Frustrating spins 1/2 on a 13-site fragment of the face-centred cubic lattice

All 13 sites have spin s = 1/2. H = Σ J Sᵢ·Sⱼ over 24 bonds:
J = 1 on 1–3, 2–4, 3–5, 3–7, 3–9, 3–11, 4–6, 4–8, 4–10, 4–13, 5–12, 6–12, 9–12, 10–12
J = x on 1–5, 2–6, 5–9, 5–11, 6–10, 6–13, 7–9, 8–10, 9–11, 10–13
As x rises from 0, bound the first point x* at which the ground state's total spin changes.

Bounds are rounded outwards (lower ones down, upper ones up), and the intercepts and slopes of the states' lines are rounded up. Percentages come from the printed bounds.

Write H = A + xB. For x ≤ 0, Lieb–Mattis applies to the sublattices {1,2,5…11,13} and {3,4,12}, of spins 10×1/2 = 5 and 3×1/2 = 3/2, so S = 7/2. Let E be the lowest energy with S = 7/2, and F that of the other 6 sectors. Certified diagonalization (0.2 s) gives, at x = 0:
S | multiplets | energy ≥ | slope ⟨B⟩ ≤
1/2 | 429 | −4.499 | 1.682
3/2 | 572 | −4.652 | 1.891
5/2 | 429 | −4.791 | 2.122
7/2 | 208 | −4.917 | 2.355
9/2 | 65 | −2.692 | 2.462
11/2 | 12 | 0.335 | 2.453
13/2 | 1 | 3.499 | 2.501

Split B into solvable pieces, with S(…) summing spins:
  0.5 S₅·S(1,9,11) ≥ −0.5×(1/2)×(3/2 + 1) = −0.625; likewise S₆·S(2,10,13), S₉·S(5,7,11) and S₁₀·S(6,8,13)
  0.5 S₅·S(1,11) ≥ −0.5×(1/2)×(1 + 1) = −0.5; likewise S₆·S(2,13), S₉·S(7,11) and S₁₀·S(8,13)
Pairs in several pieces get their full J: 2×0.5 = 1 on 1–5, 5–9, 5–11 (and pairs equivalent by symmetry). So B ≥ −4×0.625 − 4×0.5 = −4.5. By Weyl, F ≥ −4.791 − 4.5x while E's state at x = 0 gives E ≤ −4.916 + 2.355x, so x* ≥ 0.125/6.855 ≥ 0.0182.

E and F are concave, so they lie above their chords and below their states' lines ⟨A⟩ + x⟨B⟩. The spin holds while one of E's lines is under F's chords, and has changed once one of F's lines is under E's chords. A coarse scan first finds the spin changed at x = 0.5, so start there.
x = 0.5: E ≥ −3.768 with line −4.877 + 2.221x, and F ≥ −4.52 (S = 1/2) with line −3.271 − 2.496x.
  −4.916 + 2.355x minus F's chord is −0.125 at 0 and 0.7815 at 0.5, so x* ≥ 0.5×0.125/0.9065 ≥ 0.068.
  −3.271 − 2.496x minus E's chord is 1.646 at 0 and −0.751 at 0.5, so x* ≤ 0.5×1.646/2.397 ≤ 0.35.
x = 0.2: E ≥ −4.449 with line −4.911 + 2.316x, and F ≥ −4.393 (S = 5/2) with line −4.754 + 1.811x.
  [0, 0.2] is safe: at worst, at 0.2, −4.447 < −4.393.
  −4.911 + 2.316x minus F's chord is −0.0548 at 0.2 and 0.767 at 0.5, so x* ≥ 0.2 + 0.3×0.0548/0.8218 ≥ 0.22.
  −4.754 + 1.811x minus E's chord is 0.0572 at 0.2 and −0.0805 at 0.5, so x* ≤ 0.2 + 0.3×0.0572/0.1377 ≤ 0.33.
x = 0.3: E ≥ −4.219 with line −4.905 + 2.29x, and F ≥ −4.234 (S = 5/2) with line −4.346 + 0.377x.
  −4.905 + 2.29x minus F's chord is −0.054 at 0.2 and 0.016 at 0.3, so x* ≥ 0.2 + 0.1×0.054/0.07 ≥ 0.277.
  −4.346 + 0.377x minus E's chord is 0.1784 at 0.2 and −0.0139 at 0.3, so x* ≤ 0.2 + 0.1×0.1784/0.1923 ≤ 0.293.
x = 0.285: E ≥ −4.2531 with line −4.9067 + 2.2935x, and F ≥ −4.2478 (S = 5/2) with line −4.6974 + 1.5781x.
  [0.2, 0.285] is safe: at worst, at 0.285, −4.253 < −4.248.
  −4.9067 + 2.2935x minus F's chord is −0.0052525 at 0.285 and 0.01535 at 0.3, so x* ≥ 0.285 + 0.015×0.0052525/0.0206025 ≥ 0.2888.
  −4.346 + 0.377x minus E's chord is 0.014545 at 0.285 and −0.0139 at 0.3, so x* ≤ 0.285 + 0.015×0.014545/0.028445 ≤ 0.2927.
x = 0.29: E ≥ −4.2417 with line −4.9063 + 2.2921x, and F ≥ −4.2399 (S = 5/2) with line −4.693 + 1.5628x.
  [0.285, 0.29] is safe: at worst, at 0.29, −4.241 < −4.240.
  −4.9063 + 2.2921x minus F's chord is −0.001691 at 0.29 and 0.01533 at 0.3, so x* ≥ 0.29 + 0.01×0.001691/0.017021 ≥ 0.2909.
x = 0.293: E ≥ −4.2348 with line −4.906 + 2.2913x, and F ≥ −4.236 (S = 5/2) with line −4.3471 + 0.3795x.
  −4.9063 + 2.2921x minus F's chord is −0.001691 at 0.29 and 0.0012853 at 0.293, so x* ≥ 0.29 + 0.003×0.001691/0.0029763 ≥ 0.2917.
  −4.3471 + 0.3795x minus E's chord is 0.004655 at 0.29 and −0.0011065 at 0.293, so x* ≤ 0.29 + 0.003×0.004655/0.0057615 ≤ 0.2925.

So 0.2917 ≤ x* ≤ 0.2925. The width is 0.27% of the lower end, and Weyl's bound reached 6.2% of that end. To first order in x, S = 5/2 would cross at (−4.791 + 4.917)/(2.355 − 2.122) ≈ 0.541. Classical spins start to cant near 0.276. Further diagonalization finds a ground state with S = 5/2 at x = 0.294; S = 1/2 at x = 0.5, 1, 1.5, 2, 3, 5 and 10.